Density-matrix bounds for the methylperoxy radical (CH₃OO) as the O1–O2 bond stretches, (7e, 7o)

The model geometry is Cs, with these bond lengths in Å: O1–O2 1.29; C–O2 1.43; C–H1 1.09; C–H2, C–H3 1.09. Angles: O1–O2–C 112°, H1–C–O2 106°, H2–C–O2 109°. Dihedrals: H2–C–O2–O1 −60°, H1–C–O2–O1 180°. From there O1–O2 is set to r = 1.1, 1.29, 1.5, 1.9, 2.2, 2.6 and 3.2 Å, the pieces moving rigidly. At each point H is the Coulomb Hamiltonian of 7 electrons in the 7 natural orbitals of a ²A″ CASSCF/def2-SVP solution, with 9 inner orbitals (7 a′, 2 a″) kept full. This finite model is defined by its integrals in double precision, and its lower bounds say nothing about the continuum.

Orbitals at 1.29 Å (Cs labels; main atomic weights):
1 (a′): σ(C–H1); C 2p 41%, H1 1s 40%
2 (a′): σ(C–O2); O2 2p 58%, C 2p 30%
3 (a′): σ(O1–O2); O1 2p 48%, O2 2p 46%
4 (a″): π*(O1–O2); O1 2p 86%, O2 2p 13%
5 (a′): σ*(O1–O2); O1 2p 41%, O2 2p 33%
6 (a′): σ*(C–O2); C 2p 40%, O2 2p 28%
7 (a′): σ*(C–H1); H1 1s 53%, C 2p 33%

E(r) is H's lowest doublet eigenvalue, in millihartree (mEh) from −189.045 hartree. The correlation energy will mean its depth below Φ, the high-spin determinant of these orbitals with most weight in that state. How do the lower bounds hold up along this path, and what do they prove about its shape?

Energy bounds are rounded outwards (lower ones down, upper ones up). The gaps and percentages that follow come from the printed numbers.

⟨H⟩ is linear in the one- and two-electron density matrices (the moments), so its minimum under conditions that every state obeys is a lower bound, here certified in interval arithmetic. The minimizing moments are called the optimum. With annihilators a, occupations n = a†a and their total N, ⟨B†B⟩ ≥ 0 for any linear combination B of monomials aa (D), a†a† (Q) or a†a (G). For aaa (T1) or a†aa (T2), the three-electron terms cancel in ⟨B†B + BB†⟩ ≥ 0. With S_z = S = 1/2, the sum rules are ⟨X(N↑ − 4)⟩ = ⟨X(N↓ − 3)⟩ = ⟨XS₊⟩ = 0 for X = 1 or a†a.

Full CI gives the trial state Ψ (²A″), which is numerically exact, so the gaps below are the lower bounds' own slack.
r | natural occupations | weight of Φ | correlation energy | E ≤
1.1 Å | 1.99 1.98 1.97 1.00 0.02 0.02 0.01 | 0.97 | 66.9 | −15.332
1.29 Å | 1.98 1.97 1.96 1.00 0.04 0.02 0.02 | 0.96 | 80.8 | −80.856
1.5 Å | 1.98 1.97 1.91 1.00 0.10 0.03 0.02 | 0.93 | 104 | −75.809
1.9 Å | 1.98 1.97 1.61 1.00 0.39 0.03 0.02 | 0.75 | 175 | −49.323
2.2 Å | 1.98 1.97 1.35 1.00 0.65 0.03 0.02 | 0.58 | 238 | −43.156
2.6 Å | 1.98 1.97 1.15 1.00 0.85 0.03 0.02 | 0.45 | 305 | −40.995
3.2 Å | 1.98 1.97 1.04 1.00 0.96 0.03 0.02 | 0.39 | 364 | −39.932
At 2.2 Å, 2.6 Å and 3.2 Å, Φ is a poor reference. It may lie well above the Hartree–Fock determinant, which would make the relative gaps there look smaller.

Lower bounds, with each gap as a share of the correlation energy:
r | DQ | DQG | DQG+T1 | DQG+T1+T2
1.1 Å | −171.7 (234%) | −18.32 (4.5%) | −15.824 (0.74%) | −15.385 (0.079%)
1.29 Å | −350 (333%) | −84.89 (5.0%) | −81.700 (1.0%) | −80.961 (0.13%)
1.5 Å | −519 (426%) | −81.35 (5.3%) | −77.122 (1.3%) | −75.965 (0.15%)
1.9 Å | −708 (376%) | −56.56 (4.1%) | −51.200 (1.1%) | −49.527 (0.12%)
2.2 Å | −774 (307%) | −50.16 (2.9%) | −44.767 (0.68%) | −43.337 (0.076%)
2.6 Å | −828 (258%) | −47.53 (2.1%) | −42.201 (0.40%) | −41.135 (0.046%)
3.2 Å | −885 (232%) | −46.24 (1.7%) | −40.944 (0.28%) | −40.054 (0.034%)
mean seconds | 0.6 | 1.1 | 1.8 | 12

Next is the DQG optimum, uncertified. An eigenvalue is the least value of a condition's mean square over B with coefficients of norm 1 (– if above −10⁻⁵).
r | DQG gap | largest difference from Ψ's occupations | T1 eigenvalue | T2 eigenvalue | gap closed by T1
1.1 Å | 2.988 | 0.0015 | −0.0023 | −0.0037 | 84%
1.29 Å | 4.034 | 0.0027 | −0.0034 | −0.0053 | 79%
1.5 Å | 5.541 | 0.0038 | −0.0045 | −0.0074 | 76%
1.9 Å | 7.237 | 0.0055 | −0.0070 | −0.010 | 74%
2.2 Å | 7.004 | 0.0056 | −0.0075 | −0.011 | 77%
2.6 Å | 6.535 | 0.0054 | −0.0073 | −0.012 | 82%
3.2 Å | 6.308 | 0.0052 | −0.0071 | −0.012 | 84%

At 1.29 Å, Ψ has the leading weights |2221000⟩ 0.961, |2201200⟩ 0.013, |2021020⟩ 0.0070 (digits are occupations of that point's natural orbitals, in order). The DQG optimum violates T1, for example on orbitals 2 [σ(C–O2)], 3 [σ(O1–O2)], 5 [σ*(O1–O2)] and 6 [σ*(C–O2)]. Take B₁ = a₆↓a₃↓a₃↑ and B₂ = a₅↓a₃↑a₂↓ (braces are anticommutators).
rounded mean of | Ψ | DQG
{B₁†, B₁} = n₃↑n₃↓n₆↓ + (1−n₃↑)(1−n₃↓)(1−n₆↓) = 1 − n₃↑ − n₃↓ − n₆↓ + n₃↑n₃↓ + n₃↑n₆↓ + n₃↓n₆↓ | 0.0233 | 0.0224
{B₂†, B₂} = n₂↓n₃↑n₅↓ + (1−n₂↓)(1−n₃↑)(1−n₅↓) | 0.0024 | 0.0017
{B₁†, B₂} = −[n₃↑ + (1−n₃↑)]a†₃↓a†₆↓a₅↓a₂↓ = −a†₃↓a†₆↓a₅↓a₂↓ | −0.0060 | −0.0074
In the last column the cross term's size exceeds the Cauchy–Schwarz limit √(0.0224×0.0017) = 0.0062. For B = B₁ + 3B₂, ⟨B†B + BB†⟩ = 0.0224 + 9×0.0017 − 6×0.0074 = −0.0067, against 0.0089 in Ψ. Alone, this 2×2 block gains next to nothing.

That optimum also violates T2, for example on orbitals 2 [σ(C–O2)], 3 [σ(O1–O2)], 5 [σ*(O1–O2)] and 6 [σ*(C–O2)]. Take B₁ = a†₃↑a₃↓a₂↓ and B₂ = a†₆↑a₅↓a₃↓.
rounded mean of | Ψ | DQG
{B₁†, B₁} = n₂↓(1−n₃↑)n₃↓ + (1−n₂↓)n₃↑(1−n₃↓) = n₃↑ − n₂↓n₃↑ + n₂↓n₃↓ − n₃↑n₃↓ | 0.0013 | 0.0013
{B₂†, B₂} = n₃↓n₅↓(1−n₆↑) + (1−n₃↓)(1−n₅↓)n₆↑ | 0.0015 | 0.0011
{B₁†, B₂} = −[n₃↓ + (1−n₃↓)]a†₂↓a†₆↑a₅↓a₃↑ = −a†₂↓a†₆↑a₅↓a₃↑ | 0.0007 | 0.0019
In the last column the cross term's size exceeds the Cauchy–Schwarz limit √(0.0013×0.0011) = 0.0012. For B = B₁ − B₂, ⟨B†B + BB†⟩ = 0.0013 + 0.0011 − 2×0.0019 = −0.0014, against 0.0014 in Ψ. Alone, this 2×2 block gains next to nothing.

At 1.9 Å, where the DQG gap is largest in mEh, Ψ has the leading weights |2221000⟩ 0.754, |2201200⟩ 0.157, |2211100⟩ 0.063. The DQG optimum violates T1, for example on orbitals 2 [σ(C–O2)], 3 [σ(O1–O2)], 5 [σ*(O1–O2)] and 6 [σ*(C–O2)]. Take B₁ = a₃↓a₂↓a₂↑ and B₂ = a₆↓a₅↑a₂↓.
rounded mean of | Ψ | DQG
{B₁†, B₁} = n₂↑n₂↓n₃↓ + (1−n₂↑)(1−n₂↓)(1−n₃↓) = 1 − n₂↑ − n₂↓ − n₃↓ + n₂↑n₂↓ + n₂↑n₃↓ + n₂↓n₃↓ | 0.7732 | 0.7784
{B₂†, B₂} = n₂↓n₅↑n₆↓ + (1−n₂↓)(1−n₅↑)(1−n₆↓) | 0.0017 | −0.0006
{B₁†, B₂} = −[n₂↓ + (1−n₂↓)]a†₂↑a†₃↓a₆↓a₅↑ = −a†₂↑a†₃↓a₆↓a₅↑ | 0.0219 | 0.0396
The last column's −0.0006 for B₂ is already impossible, and the cross term makes it worse. For B = B₁ − 12B₂, ⟨B†B + BB†⟩ = 0.7784 − 144×0.0006 − 24×0.0396 = −0.2584, against 0.4924 in Ψ. Alone, this 2×2 block gives E ≥ −56.51, closing 0.7% of the gap.

That optimum also violates T2, for example on orbitals 4 [O1 2p] and 7 [σ*(C–H1)]. For B = a†₇↓a₇↑a₄↑, {B†, B} = n₄↑n₇↑(1−n₇↓) + (1−n₄↑)(1−n₇↑)n₇↓ = n₇↓ + n₄↑n₇↑ − n₄↑n₇↓ − n₇↑n₇↓ has the mean 0.001 in Ψ, but −0.002 in that optimum. Alone, this inequality gains next to nothing.

At 3.2 Å, Ψ has the leading weights |2221000⟩ 0.388, |2201200⟩ 0.345, |2211100⟩ 0.242. The DQG optimum violates T1, for example on orbitals 2 [σ(C–O2)], 4 [O1 2p] and 6 [σ*(C–O2)]. Take B₁ = a₄↓a₂↓a₂↑ and B₂ = a₆↓a₄↑a₂↓.
rounded mean of | Ψ | DQG
{B₁†, B₁} = n₂↑n₂↓n₄↓ + (1−n₂↑)(1−n₂↓)(1−n₄↓) = 1 − n₂↑ − n₂↓ − n₄↓ + n₂↑n₂↓ + n₂↑n₄↓ + n₂↓n₄↓ | 0.1720 | 0.1743
{B₂†, B₂} = n₂↓n₄↑n₆↓ + (1−n₂↓)(1−n₄↑)(1−n₆↓) | 0.0019 | −0.0003
{B₁†, B₂} = −[n₂↓ + (1−n₂↓)]a†₂↑a†₄↓a₆↓a₄↑ = −a†₂↑a†₄↓a₆↓a₄↑ | 0.0131 | 0.0228
The last column's −0.0003 for B₂ is already impossible, and the cross term makes it worse. For B = B₁ − 5B₂, ⟨B†B + BB†⟩ = 0.1743 − 25×0.0003 − 10×0.0228 = −0.0612, against 0.0885 in Ψ. Alone, this 2×2 block gains next to nothing.

One point's lower bound and another's upper bound enclose E(3.2 Å) − E(1.29 Å), which the trial energies put at 40.924.
conditions | at least | at most | width over that
DQG | −46.24 − (−80.856) = 34.616 | −39.932 − (−84.89) = 44.958 | 25%
DQG+T1 | −40.944 − (−80.856) = 39.912 | −39.932 − (−81.700) = 41.768 | 4.5%
DQG+T1+T2 | −40.054 − (−80.856) = 40.802 | −39.932 − (−80.961) = 41.029 | 0.55%
DQG+T1 proves that 1.29 Å is the lowest of these points in this orbital space, whereas DQG cannot rule out 1.5 Å.